Ising model on the oblique lattice, with J₁, J₂, J₃, J₄, J₅′ and h

The infinite oblique lattice consists of the integer points (x, y), with metric R² = 3x² + 2xy + 4y². Each site has a spin σ = ±1, and H = Σ J σᵢσⱼ − Σ h σᵢ, counting each pair once, with couplings labelled by symmetry class.

class | R² | example | pairs per site
1 | 3 | (0,0) to (1,0) | 1
2 | 4 | (0,0) to (0,1) | 1
3 | 5 | (1,0) to (0,1) | 1
4 | 9 | (0,0) to (1,1) | 1
5′ | 12 | (0,0) to (2,0), a site at its midpoint | 1

Bound the ground-state energy per site, E₀, for (J₁, J₂, J₃, J₄, J₅′, h) = (2, 1, 2, −1, 1, 4), (3, −1, 1, 1, 1, 11), (3, 1, 1, 1, 1, 9), (5, 3, 2, 2, 2, 8), (3, 2, 1, 1, −1, 8) and (4, 2, −1, 3, 2, 1).

With spatial averages M = ⟨σ⟩ and C = ⟨σᵢσⱼ⟩, the energy per site is E = J₁C₁ + J₂C₂ + J₃C₃ + J₄C₄ + J₅′C₅′ − hM. An inequality that holds in every state of a small cluster can be averaged over all the cluster's symmetry images. That makes it a linear constraint on these moments in any configuration, periodic or not. Below, a, b, c, … are the values on a cluster's sites, in order, and brackets give the classes of their pairs. Each step adds a constraint that the last optimum violates, and minimizes E again. The steps were picked from a wider search, with the final certificate known.

For (2, 1, 2, −1, 1, 4), E = −4M + 2C₁ + C₂ + 2C₃ − C₄ + C₅′. Term by term, E ≥ −11 at the moments (M, C₁, C₂, C₃, C₄, C₅′) = (1, −1, −1, −1, 1, −1).
On the pair a (1,0), b (0,1) [in class 3], L₁ = ⟨(1−a)(1−b)⟩ = 1 − 2M + C₃ ≥ 0. It was −2 at the last optimum; now linear programming gives E ≥ −7 at (1, −1, −1, 1, 1, −1).
On (0,0), (0,1) [in class 2], L₂ = ⟨(1−a)(1−b)⟩ = 1 − 2M + C₂ ≥ 0. It was −2, but (0, −1, −1, −1, 1, −1) still reaches −7.
On the straight row a (0,0), b (1,0), c (2,0) [ab, bc in class 1; ac in 5′], ⟨(a+b+c)²⟩ = 3 + 4C₁ + 2C₅′ ≥ 1, as the sum is odd, so L₃ = 1 + 2C₁ + C₅′ ≥ 0. It was −2; now E ≥ −5 at (0, −1, −1, −1, 1, 1).
On (0,0), (2,0), (1,1) [bc in 3; ac in 4; ab in 5′], (b+c−a)² ≥ 1 gives L₄ = 1 + C₃ − C₄ − C₅′ ≥ 0. It was −2, but (0, 0, −1, −1, 1, −1) still reaches −5.
On (0,0), (1,0), (1,1) [ab in 1; bc in 2; ac in 4], (b+c−a)² ≥ 1 gives L₅ = 1 − C₁ + C₂ − C₄ ≥ 0. It was −1; now E ≥ −13/3 at (1/3, −1/3, −1/3, −1/3, 1, −1/3).
The certificate is E + 13/3 = (5/3)L₁ + (1/3)L₂ + (4/3)L₃ + (1/3)L₄ + (2/3)L₅, in which no term is negative. From above, a search of periodic cells suggests σ = −1 only where x − y ≡ 0 mod 3 (3-site cell). Per cell 2 of 3, 2 of 3, 2 of 3, 0 of 3 and 2 of 3 pairs are antiparallel, which matches the optimum, so E₀ = −13/3.
Relative to the ordering energy (a uniformly random configuration’s energy minus this one’s), 13/3, the gap went 154%, 62%, 62%, 15%, 15%, 0, and dropping one constraint reopens it to 62% (L₁), 15% (L₂), 62% (L₃), 15% (L₄) or 15% (L₅). For general couplings the multipliers are (4J₃ + 4J₅′ + h − 2J₁ − 2J₂)/6 on L₁, (J₁ + J₂ − 2J₃ − 2J₅′ + h)/3 on L₂, (2J₁ + 2J₂ + 2J₃ + 2J₅′ − h)/6 on L₃, (2J₁ + 2J₂ + 2J₃ − 4J₅′ − h)/6 on L₄, (2J₂ + 2J₃ + 2J₅′ − J₁ − h)/3 on L₅ and (h − 2J₂ − 2J₃ − 2J₄)/2 on (1 − C₄). Varying J₂ alone, the proof holds for 0 ≤ J₂ ≤ 1. Below 0 the structure is beaten by σ = −1 only where x − y ≡ 0, 1 mod 4 (4-site cell), with moments (0, 0, 0, −1, 1, −1).

For (3, −1, 1, 1, 1, 11), E = −11M + 3C₁ − C₂ + C₃ + C₄ + C₅′. With L₁ to L₅, E ≥ −14 at (1, −1, 1, 1, −1, 1).
On (0,0), (1,0) [in class 1], L₆ = ⟨(1−a)(1−b)⟩ = 1 − 2M + C₁ ≥ 0. It was −2; now E ≥ −10 at (1, 1, 1, 1, −1, −1).
On (0,0), (2,0) [in class 5′], L₇ = ⟨(1−a)(1−b)⟩ = 1 − 2M + C₅′ ≥ 0. It was −2; now E ≥ −8 at (1, 1, 1, 1, −1, 1).
On (0,0), (1,1) [in class 4], L₈ = ⟨(1−a)(1−b)⟩ = 1 − 2M + C₄ ≥ 0. It was −2; now E ≥ −20/3 at (1/3, −1/3, 1, −1/3, −1/3, −1/3).
The certificate is E + 20/3 = L₁ + (1/6)L₃ + (8/3)L₆ + (5/6)L₇ + L₈ + (1 − C₂). Take σ = −1 only where x ≡ 0 mod 3 (3-site cell). Per cell 2 of 3, 0 of 3, 2 of 3, 2 of 3 and 2 of 3 pairs are antiparallel, which matches the optimum, so E₀ = −20/3.
Relative to the ordering energy, 20/3, the gap went 110%, 50%, 20%, 0, and dropping one constraint reopens it to 13% (L₁), 5.0% (L₃), 80% (L₆), 20% (L₇) or 20% (L₈). As C₁ = −1/3 + (1/3)L₃ + (1/3)L₆ − (1/3)L₇, any configuration within ε of E₀ has −1/3 − (2/5)ε ≤ C₁ ≤ −1/3 + 2ε.

For (3, 1, 1, 1, 1, 9), E = −9M + 3C₁ + C₂ + C₃ + C₄ + C₅′. With L₁ to L₈, E ≥ −16/3 at (1/3, −1/3, −1/3, −1/3, −1/3, −1/3).
On a (−1,0), b (0,0), c (1,0), d (0,1) [ab, bc in 1; bd in 2; cd in 3; ad in 4; ac in 5′], ⟨(a+b+c+d−1)²⟩ = 5 − 8M + 4C₁ + 2C₂ + 2C₃ + 2C₄ + 2C₅′ ≥ 1, so L₉ = 2 − 4M + 2C₁ + C₂ + C₃ + C₄ + C₅′ ≥ 0. It was −4/3; now E ≥ −9/2 at (1/2, 0, 0, 0, 0, 0).
The certificate is E + 9/2 = (3/8)L₁ + (3/8)L₂ + (7/4)L₆ + (3/8)L₇ + (3/8)L₈ + (5/8)L₉. Take σ = −1 only where x + 2y ≡ 0 mod 4 (4-site cell). Per cell 2 of 4, 2 of 4, 2 of 4, 2 of 4 and 2 of 4 pairs are antiparallel, which matches the optimum, so E₀ = −9/2.
Relative to the ordering energy, 9/2, the gap went 19%, 0, and dropping one constraint reopens it to 6.7% (L₁), 6.7% (L₂), 78% (L₆), 11% (L₇), 11% (L₈) or 19% (L₉). The simpler choice of σ = −1 only where x − y ≡ 0 mod 3 (3-site cell) has moments (1/3, −1/3, −1/3, −1/3, 1, −1/3), so the certificate's nonzero term is L₈ = 4/3, and it lies (3/8)·(4/3) = 1/2 above the lower bound.

For (5, 3, 2, 2, 2, 8), E = −8M + 5C₁ + 3C₂ + 2C₃ + 2C₄ + 2C₅′. With L₁ to L₉, E ≥ −6 at (0, −1, −1, 0, 0, 1).
On the sites of L₅, (a+b+c)² ≥ 1 gives L₁₀ = 1 + C₁ + C₂ + C₄ ≥ 0. It was −1; now E ≥ −11/2 at (0, −1/2, −1, −1/2, 1/2, 0).
On (0,0), (1,0), (0,1) [ab in 1; ac in 2; bc in 3], (a+b+c)² ≥ 1 gives L₁₁ = 1 + C₁ + C₂ + C₃ ≥ 0. It was −1; now E ≥ −26/5 at (1/5, −3/5, −3/5, 1/5, 1/5, 1/5).
On the parallelogram a (0,0), b (1,0), c (0,1), d (1,1) [ab, cd in 1; ac, bd in 2; bc in 3; ad in 4], ⟨(a+b+c+d−1)²⟩ = 5 − 8M + 4C₁ + 4C₂ + 2C₃ + 2C₄ ≥ 1, so L₁₂ = 2 − 4M + 2C₁ + 2C₂ + C₃ + C₄ ≥ 0. It was −4/5; now E ≥ −5 at (0, 0, −1, 0, 0, −1).
The certificate is E + 5 = (1/2)L₂ + (1/2)L₃ + (3/2)L₉ + (1/4)L₁₀ + (1/4)L₁₁ + (1/4)L₁₂. Take σ = −1 only where x + 2y ≡ 0, 1 mod 4 (4-site cell). Per cell 2 of 4, 4 of 4, 2 of 4, 2 of 4 and 4 of 4 pairs are antiparallel, which matches the optimum, so E₀ = −5.
Relative to the ordering energy, 5, the gap went 20%, 10%, 4.0%, 0, and dropping one constraint reopens it to 20% (L₃), 20% (L₉) or 4.0% (L₁₂). Dropping just L₂, L₁₀ or L₁₁ costs nothing. For general couplings the multipliers are (2J₂ + 2J₅′ − J₁ − J₃ − J₄)/2 on L₂, (J₁ − J₃ − J₄)/2 on L₃, (J₃ + J₄ + 2J₅′ − J₁)/2 on L₉, (2J₂ + 3J₄ + 2J₅′ − J₁ − J₃ − h)/4 on L₁₀, (2J₂ + 3J₃ + 2J₅′ − J₁ − J₄ − h)/4 on L₁₁ and (3J₁ − 2J₂ − J₃ − J₄ − 6J₅′ + h)/4 on L₁₂. Varying h alone, the proof holds for 7 ≤ h ≤ 9. Above 9 the structure is beaten by σ = −1 only where x − y ≡ 0 mod 3 (3-site cell), with moments (1/3, −1/3, −1/3, −1/3, 1, −1/3).

For (3, 2, 1, 1, −1, 8), E = −8M + 3C₁ + 2C₂ + C₃ + C₄ − C₅′. With L₁ to L₁₂, E ≥ −5 at (1/2, 0, 0, 0, 0, 1).
The certificate is E + 5 = (1/4)L₁ + (1/2)L₂ + (3/2)L₆ + (1/4)L₈ + (3/4)L₁₂ + (1 − C₅′). Take σ = −1 only where 2x + y ≡ 0 mod 4 (4-site cell). Per cell 2 of 4, 2 of 4, 2 of 4, 2 of 4 and 0 of 4 pairs are antiparallel, which matches the optimum, so E₀ = −5.
Relative to the ordering energy, 5, dropping one constraint reopens the gap to 6.7% (L₂), 60% (L₆), 6.7% (L₈) or 20% (L₁₂). Dropping just L₁ costs nothing. The simpler choice of σ = −1 only where x ≡ 0 mod 2 (2-site cell) has moments (0, −1, 1, −1, −1, 1), so the certificate's nonzero term is L₂ = 2, and it lies (1/2)·2 = 1 above the lower bound.

For (4, 2, −1, 3, 2, 1), E = −M + 4C₁ + 2C₂ − C₃ + 3C₄ + 2C₅′. With L₁ to L₁₂, E ≥ −6 at (0, 0, 0, 1, −1, −1).
The certificate is E + 6 = L₃ + (1/2)L₇ + 2L₁₀ + (1 − C₃) + (1 + C₄) + (1/2)(1 + C₅′). Take σ = −1 only where x + y ≡ 0, 1 mod 4 (4-site cell). Per cell 2 of 4, 2 of 4, 0 of 4, 4 of 4 and 4 of 4 pairs are antiparallel, which matches the optimum, so E₀ = −6.
Relative to the ordering energy, 6, dropping one constraint reopens the gap to 33% (L₃) or 33% (L₁₀). Dropping just L₇ costs nothing. For general couplings the multipliers are (J₁ − J₂)/2 on L₃, h/2 on L₇, J₂ on L₁₀, −J₃ on (1 − C₃), J₄ − J₂ on (1 + C₄) and (J₂ + 2J₅′ − J₁ − h)/2 on (1 + C₅′). Varying J₃ alone, the proof holds for J₃ ≤ 0.

The searches whose results were kept took 0.4 s.